Entropy of a five-state model with exclusions on the square lattice

Each site of the infinite square lattice is in one of the states a, b, c, d, e. Nearest neighbours may not form the pairs de or ee, in either order. All allowed configurations have weight 1. Bound κ = lim Z^(1/N), where Z sums these weights on a rectangle of N sites with free boundaries. The entropy per site is ln κ.

Bounds are rounded outwards (lower ones down, upper ones up), and the gaps between them come from the printed numbers.

Let λₙ and μₙ be the growth factors of Z per row on an open strip and on a cylinder, with rows of n sites. Building Z column by column instead uses a matrix S that is symmetric, because the weights are mirror symmetric. Rayleigh's principle for S, with half of a strip as trial vector, gives κ^(n−m) ≥ λₙ/λₘ for odd m < n, and tr Sⁿ gives κⁿ ≤ μₙ for even n (Calkin–Wilf).

Each growth factor is the top eigenvalue of a transfer matrix T. Rows equivalent under spatial symmetry, exchanging b with c or exchanging a with b form one class, as do those joined by a slash, which continue alike. Entry (i, j) sums the weights of all rows of class j that can follow one of class i. Rows that are forbidden, or that nothing can follow, are left out.

Strip of 1, on a, d, e: T = [3 1 1; 3 1 0; 3 0 0] has the characteristic factor x³ − 4x² − 3x + 3, so λ₁ ≈ 4.5171.
Strip of 2, on aa/ab, ad, ae, dd: T = [9 6 6 1; 9 6 3 1; 9 3 3 0; 9 6 0 1] has the characteristic factor x³ − 19x² − 15x + 144, so λ₂ ≈ 19.391. Closing it changes nothing, so μ₂ = λ₂.
Strip of 3, on aaa/aab/aba/abc, aad/abd, aae/abe, ada/adb, add, aea/aeb, dad, dae, ddd, eae: T = [27 18 18 9 6 9 3 6 1 3; 27 18 9 9 6 9 3 3 1 0; 27 9 9 9 3 9 0 0 0 0; 27 18 18 9 6 0 3 6 1 3; 27 18 9 9 6 0 3 3 1 0; 27 18 18 0 0 0 3 6 0 3; 27 18 0 9 6 9 3 0 1 0; 27 9 0 9 3 9 0 0 0 0; 27 18 0 9 6 0 3 0 1 0; 27 0 0 9 0 9 0 0 0 0] maps (24, 21, 17, 22, 19, 18, 19, 15, 17, 12) to (2006, 1772, 1407, 1844, 1610, 1515, 1574, 1254, 1412, 1008), so 1407/17 ≤ λ₃ ≤ 1610/19. Numerically, λ₃ ≈ 83.745.
Cylinder of 3, on aaa/aab/abc, aad/abd, aae/abe, add, ddd: T = [27 27 27 9 1; 27 27 18 9 1; 27 18 18 3 0; 27 27 9 9 1; 27 27 0 9 1] has the characteristic factor x³ − 82x² + 72x + 6912, so μ₃ ≈ 80.021.
Strip of 4, on aaaa/aaab/aaba/aabb/aabc/abab/abac/abba/abbc/abca, aaad/aabd/abad/abbd/abcd, aaae/aabe/abae/abbe/abce, aada/aadb/abda/abdb/abdc, aadd/abdd, aaea/aaeb/abea/abeb/abec, adad/adbd, adae/adbe, adda/addb, addd, aead/aebd, aeae/aebe, daad/dabd, daae/dabe, dadd, ddae, dddd, eaae/eabe: T = [81 54 54 54 18 54 18 18 9 6 18 18 9 18 6 6 1 9; 81 54 27 54 18 54 18 9 9 6 18 9 9 9 6 3 1 0; 81 27 27 54 9 54 9 9 9 3 9 9 0 0 0 0 0 0; 81 54 54 54 18 27 18 18 9 6 9 9 9 18 6 6 1 9; 81 54 27 54 18 27 18 9 9 6 9 0 9 9 6 3 1 0; 81 54 54 27 9 27 9 9 0 0 9 9 9 18 3 3 0 9; 81 54 27 54 18 27 18 9 9 6 9 9 9 9 6 3 1 0; 81 27 27 54 9 27 9 9 9 3 9 9 0 0 0 0 0 0; 81 54 54 54 18 0 18 18 9 6 0 0 9 18 6 6 1 9; 81 54 27 54 18 0 18 9 9 6 0 0 9 9 6 3 1 0; 81 54 27 27 9 27 9 9 0 0 9 9 9 9 3 3 0 0; 81 27 27 27 0 27 9 9 0 0 9 9 0 0 0 0 0 0; 81 54 0 54 18 54 18 0 9 6 18 0 9 0 6 0 1 0; 81 27 0 54 9 54 9 0 9 3 9 0 0 0 0 0 0 0; 81 54 0 54 18 27 18 0 9 6 9 0 9 0 6 0 1 0; 81 27 0 54 9 27 9 0 9 3 9 0 0 0 0 0 0 0; 81 54 0 54 18 0 18 0 9 6 0 0 9 0 6 0 1 0; 81 0 0 54 0 54 0 0 9 0 0 0 0 0 0 0 0 0] maps (34, 30, 24, 31, 27, 25, 28, 22, 28, 25, 23, 18, 27, 21, 24, 19, 22, 17) to (12274, 10867, 8625, 11230, 9823, 9147, 9985, 7950, 10186, 8941, 8157, 6543, 9613, 7617, 8731, 6942, 7849, 6030), so 8157/23 ≤ λ₄ ≤ 9147/25. Numerically, λ₄ ≈ 361.48.
Cylinder of 4, on aaaa/aaab/aabb/aabc/abab/abac, aaad/aabd/abad/abcd, aaae/aabe/abae/abce, aadd/abdd, adad/adbd, adae/adbe, addd, aeae/aebe, dddd: T = [81 108 108 36 18 36 12 18 1; 81 108 81 36 18 27 12 9 1; 81 81 81 18 9 18 3 9 0; 81 108 54 36 18 18 12 0 1; 81 108 54 36 18 18 12 9 1; 81 81 54 18 9 18 3 9 0; 81 108 27 36 18 9 12 0 1; 81 54 54 0 9 18 0 9 0; 81 108 0 36 18 0 12 0 1] maps (43, 39, 32, 35, 36, 29, 32, 24, 29) to (14948, 13607, 11022, 12266, 12482, 10158, 11141, 8379, 10016), so 11022/32 ≤ μ₄ ≤ 12266/35. Numerically, μ₄ ≈ 347.75.

Each eigenvalue lies between a Rayleigh quotient and the largest ratio (Tv)ᵢ/vᵢ of a positive vector (Collatz–Wielandt), and what follows uses those enclosures unrounded, or the exact values. The table takes the best m, and gives the least gap so far in ln κ over the entropy, Δ ≈ 1.46 per site. The time at n = 5 includes finding μ₅.
n | m | κ ≥ | κ ≤ | gap/Δ | time
2 | 1 | 4.2926 | 4.4035 | 1.7% | <0.01 s
3 | 1 | 4.3057 | – | 1.5% | <0.01 s
4 | 3 | 4.3164 | 4.3184 | 0.032% | 0.02 s
5 | 3 | 4.3166 | – | 0.029% | 0.1 s
6 | 5 | 4.316744 | 4.316800 | 0.00089% | 0.6 s
7 | 5 | 4.316746 | – | 0.00086% | 0.6 s
8 | 7 | 4.3167483 | 4.3167506 | 3.6×10⁻⁵% | 15 s

Parity matters here: λ₃/λ₂ = 4.3189 exceeds κ and μ₃^(1/3) = 4.3092 is below κ. The trial vector may also weight the states a, b, c, d, e along each side of the strip: (11, 11, 11, 10, 8) lifts √(λ₃/λ₁) from 4.305763 to 4.316697, and (9, 4, 7, 6, 5) lifts λ₄/λ₃ from 4.3164520 to 4.3167460.

Altogether 1.46250241 ≤ ln κ ≤ 1.46250295. With activities exp(∓0.002) for state d, μ₈ gives κ ≤ 4.3152774 and κ ≤ 4.3182275. By convexity, with κ ≥ 4.3167483, its share ρ of the sites obeys 0.17040 ≤ ρ ≤ 0.17131.